Weighted clusters for the spin-1/2 J–Q model on a six-coordinated hexagonal net, J = (1, 0.3, 0.4), Q = 0.5

Spins 1/2 sit on an infinite six-coordinated hexagonal net. Its 3D cell has six sites (A1 to A6), and A6(1,1,0) is A6 shifted by (1,1,0) cells. Each cell's 18 bonds form three symmetry classes:
class 1, J₁ = 1: A1–A4, A1–A6(1,1,0), A2–A3, A2–A6(0,1,0), A3–A5(−1,0,1), A4–A5 (making chains)
class 2, J₂ = 0.3: A1–A2, A1–A5(0,1,0), A2–A5(0,1,1), A3–A4(0,0,1), A3–A6, A4–A6 (making chains)
class 3, J₃ = 0.4: A1–A1(1,1,0), A2–A2(0,1,0), A3–A3(1,1,0), A4–A4(0,1,0), A5–A5(1,0,0), A6–A6(1,0,0) (making chains)
H = Σ J Sᵢ·Sⱼ − Q Σ R counts each bond once, with Q = 0.5 and ħ = 1. Each cell has a term R on the rings A1–A1(1,1,0)–A4(1,1,0)–A6(1,1,0), A1–A2–A6(0,1,0)–A6(1,1,0), A1–A4–A4(0,1,0)–A5(0,1,0), A2–A2(0,1,0)–A3(0,1,0)–A6(0,1,0), A2–A3–A3(1,1,0)–A5(0,1,1) and A3–A4(0,0,1)–A5(0,0,1)–A5(−1,0,1). On a ring 1–2–3–4, R = Π₁₂Π₃₄ + Π₁₄Π₂₃, with the singlet projector Πᵢⱼ = 1/4 − Sᵢ·Sⱼ. Bound the ground-state energy per site, e.

Bounds are rounded outwards (lower ones down, upper ones up), and a tiny safety margin can shift even round values. Unless stated otherwise, gaps and percentages come from the printed numbers.

Let c₁, c₂, c₃ be the means of ⟨S·S⟩ over each class and r that of ⟨R⟩ over the rings. Then e = c₁ + 0.3 c₂ + 0.4 c₃ − 0.5 r. One bond has S·S = −3/4, 1/4 at total spin 0, 1, with levels −0.75, 0.25 in class 1; −0.225, 0.075 in class 2; −0.3, 0.1 in class 3. R lies between 0 and 3/2. Term by term, e ≥ −2 × 0.75 − 0.225 − 0.3 = −2.0250.

Any state bounds e from above. These repeat a unit along the given cell vectors, perhaps with commuting or disjoint gates on top, so that interval arithmetic can evaluate them on the infinite lattice.
optimized unit | repeated by | e ≤
18 unentangled spins | (2,1,0) (1,2,0) (0,0,1) | −0.5328
two 12-site clusters | (2,0,0) (1,2,0) (1,0,1) | −0.7431
two 12-site clusters joined by six 4-site gates | (1,2,0) (1,0,0) (0,0,2) | −0.7669

For Anderson's cluster bound, spread one cell's total couplings, 6 for c₁, 1.8 for c₂, 2.4 for c₃ and −3 for r, over the matching terms in a cluster, to make an operator W. Averaged over its symmetry copies, ⟨W⟩ = 6e in the ground state, so e ≥ λ/6 for its lowest eigenvalue λ. The weights can be tuned, and other terms added with weights that cancel over equivalent places, since neither changes that average. These are five of 46 clusters tried with tuned weights, each the best trade-off of bound and simplicity in its size range, except V, picked as a weaker contrast:
I, a pentagon with one of its 18 neighbours: A1, A2, A2(0,−1,0), A6, A4, A1(−1,−1,0)
II, a pentagon with three of its 18 neighbours: A1, A2, A2(0,−1,0), A6, A4, A1(−1,−1,0), A3, A6(1,0,0)
III, a pentagon with six of its 18 neighbours: A1, A2, A3, A6, A4, A2(0,−1,0), A1(−1,−1,0), A6(0,1,0), A6(1,1,0), A6(1,0,0), A6(−1,0,0)
IV, a pentagon with eight of its 18 neighbours: A1, A2, A2(0,−1,0), A6, A1(−1,−1,0), A3, A4, A1(0,−1,0), A2(−1,−1,0), A6(1,0,0), A6(−1,0,0), A6(0,1,0), A6(1,1,0)
V, a class-3 bond with six of its ten neighbours and five further sites: A1, A1(1,1,0), A4(1,1,0), A6(1,1,0), A5(0,1,0), A2(1,1,0), A4, A6(2,2,0), A4(0,1,0), A6(1,2,0), A1(0,1,0), A6(0,1,0), A4(1,2,0)

The table has certified lower bounds on e, with the number of free weights in brackets. The gap is from a row's best bound to the best trial state's energy, relative to 0.7044, that state's depth below the infinite-temperature energy −0.0625.
cluster | sites | bonds by class | equal weights | tuned weights | added pair terms | added four-site terms | gap | seconds
I | 6 | 3+2+2 | −1.4417 | −1.1539 (4) | −1.1318 (8) | −1.1227 (14) | 51% | 0.1
II | 8 | 4+3+3 | −1.2290 | −1.0309 (8) | −0.9798 (17) | −0.9753 (68) | 30% | 0.3
III | 11 | 6+3+5 | −1.0268 | −0.9918 (6) | −0.9368 (16) | −0.9314 (61) | 23% | 3
IV | 13 | 8+5+5 | −1.1134 | −0.9746 (9) | −0.9283 (25) | not run | 23% | 3
V | 13 | 8+5+5 | −1.1254 | −0.9971 (8) | −0.9534 (24) | not run | 26% | 2
On IV, tuned weights close 40% of the gap from −1.1134 and added pair terms 13%. The 11 sites of III beat the 13 of V by 0.022.

Number the sites of IV from 1 to 13. Each row's terms share its weight evenly.
for | terms | equal weight | mean in a ground state of that W | tuned weight
c₁ | 1–7, 2–6 | 1.5 | −0.574 | 1.03
c₁ | 1–13, 2–12 | 1.5 | −0.308 | 1.72
c₁ | 3–4, 4–5 | 1.5 | −0.433 | 4.35
c₁ | 8–10, 9–11 | 1.5 | −0.667 | −1.1
c₂ | 1–2 | 0.36 | −0.186 | 1.09
c₂ | 3–8, 5–9 | 0.72 | −0.266 | −0.91
c₂ | 4–6, 4–7 | 0.72 | −0.096 | 1.62
c₃ | 1–5, 2–3 | 0.96 | −0.163 | 0.88
c₃ | 4–10, 4–11 | 0.96 | −0.190 | 1.36
c₃ | 12–13 | 0.48 | −0.598 | 0.16
r | 1–2–12–13 | −0.6 | 0.789 | −0.12
r | 3–2–6–4, 5–1–7–4 | −1.2 | 0.863 | −1.28
r | 5–9–11–4, 8–3–4–10 | −1.2 | 1.038 | −1.6
Equal weights let c₁ be −0.667 on 8–10 but −0.308 on the equivalent 1–13. Tuning gives these two terms the weights −0.55 and 0.86, and both means become −0.448 in a mixture of the tuned W's lowest states. For total Sᶻ = 1/2, 3/2, 5/2, 7/2, 9/2, W's lowest levels are −5.8480, −5.8480, −5.8480, −5.7526, −4.5722, and no other sector goes below the least of them. With these rounded weights, interval Cholesky factorization proves W ≥ −5.8481, so e ≥ −0.9747. The table's −0.9746 comes from a separate certificate, with the weights tuned to seven decimals.

That optimum still tells apart operators that the lattice makes equivalent. Added terms equalize the sets (a), (b) and (c) in turn, each the best of up to four tried, using ten of the 16 further free weights.
set | added terms | mean just before its turn | weight
(a) | S·S on 1–4, 2–4 | 0.089 | −1.07
(a) | S·S on 1–12, 2–13 | 0.123 | 0.17
(a) | S·S on 3–6, 5–7 | 0.192 | 1.05
(a) | S·S on 3–10, 5–11 | 0.193 | 1.22
(a) | S·S on 4–8, 4–9 | 0.127 | −0.9
(a) | S·S on 6–9, 7–8 | −0.133 | −0.47
(b) | S·S on 1–10, 2–11 | 0.001 | −0.76
(b) | S·S on 3–13, 5–12 | 0.107 | 0.61
(b) | S·S on 8–13, 9–12 | 0.086 | 0.15
(c) | S·S on 1–8, 2–9 | −0.064 | −0.18
(c) | S·S on 3–9, 5–8 | −0.128 | −0.63
(c) | S·S on 4–12, 4–13 | −0.051 | 0.81
(c) | S·S on 10–13, 11–12 | −0.149 | 0
The 13 earlier weights are now −0.59, 0.62, 6.93, −0.96, 0.36, −0.41, 1.85, −0.39, 2.76, 0.03, −0.12, −1.72, −1.16. With this rounding, W ≥ −5.5839, so e ≥ −0.9307, a gain of 0.044. With unrounded weights, the three steps bring 77%, 14% and 9% of the gain. The table's −0.9283 comes from a separate certificate, with all 25 free weights tuned to seven decimals.

The best lower bound is the table's entry for IV with added pair terms, whose certificate isn't printed. So −0.9283 ≤ e ≤ −0.7669, which is 0.2341 to 0.3955 below the unentangled state's −0.5328. Diagonalizing 18 sites with periods (2,1,0) (1,2,0) (0,0,1) gives an uncertified −0.8762.
uncertified mean | optimum of cluster IV | best trial state | difference × coefficient in e
c₁ | −0.4634 | −0.4301 | 0.0333
c₂ | −0.1040 | −0.0381 | 0.0198
c₃ | −0.1245 | −0.0435 | 0.0324
r | 0.7677 | 0.6159 | 0.0759
The last column adds up to 0.1614, which is cluster IV's gap.

Retuning cluster IV, without added terms, at other values of Q gives these bounds, beside its uncertified means:
Q | e ≥ | c₁ | c₂ | c₃ | r
−0.1 | −0.5018 | −0.45 | −0.15 | −0.21 | 0.75
0.1 | −0.6559 | −0.45 | −0.16 | −0.20 | 0.79
0.3 | −0.8144 | −0.45 | −0.16 | −0.19 | 0.80
0.7 | −1.1356 | −0.45 | −0.17 | −0.19 | 0.81
0.9 | −1.2972 | −0.45 | −0.17 | −0.18 | 0.81
1.3 | −1.6212 | −0.44 | −0.17 | −0.18 | 0.81
Used as a trial state at another Q, the original ground state has energy e + (−r)(Q − 0.5), which can't be below that row's bound. Since e ≤ −0.7669, Q = 1.3 gives r ≤ (−1.6212 + 0.7669)/(−0.8) ≤ 1.068 and Q = −0.1 gives r ≥ (−0.5018 + 0.7669)/0.6 ≥ 0.441.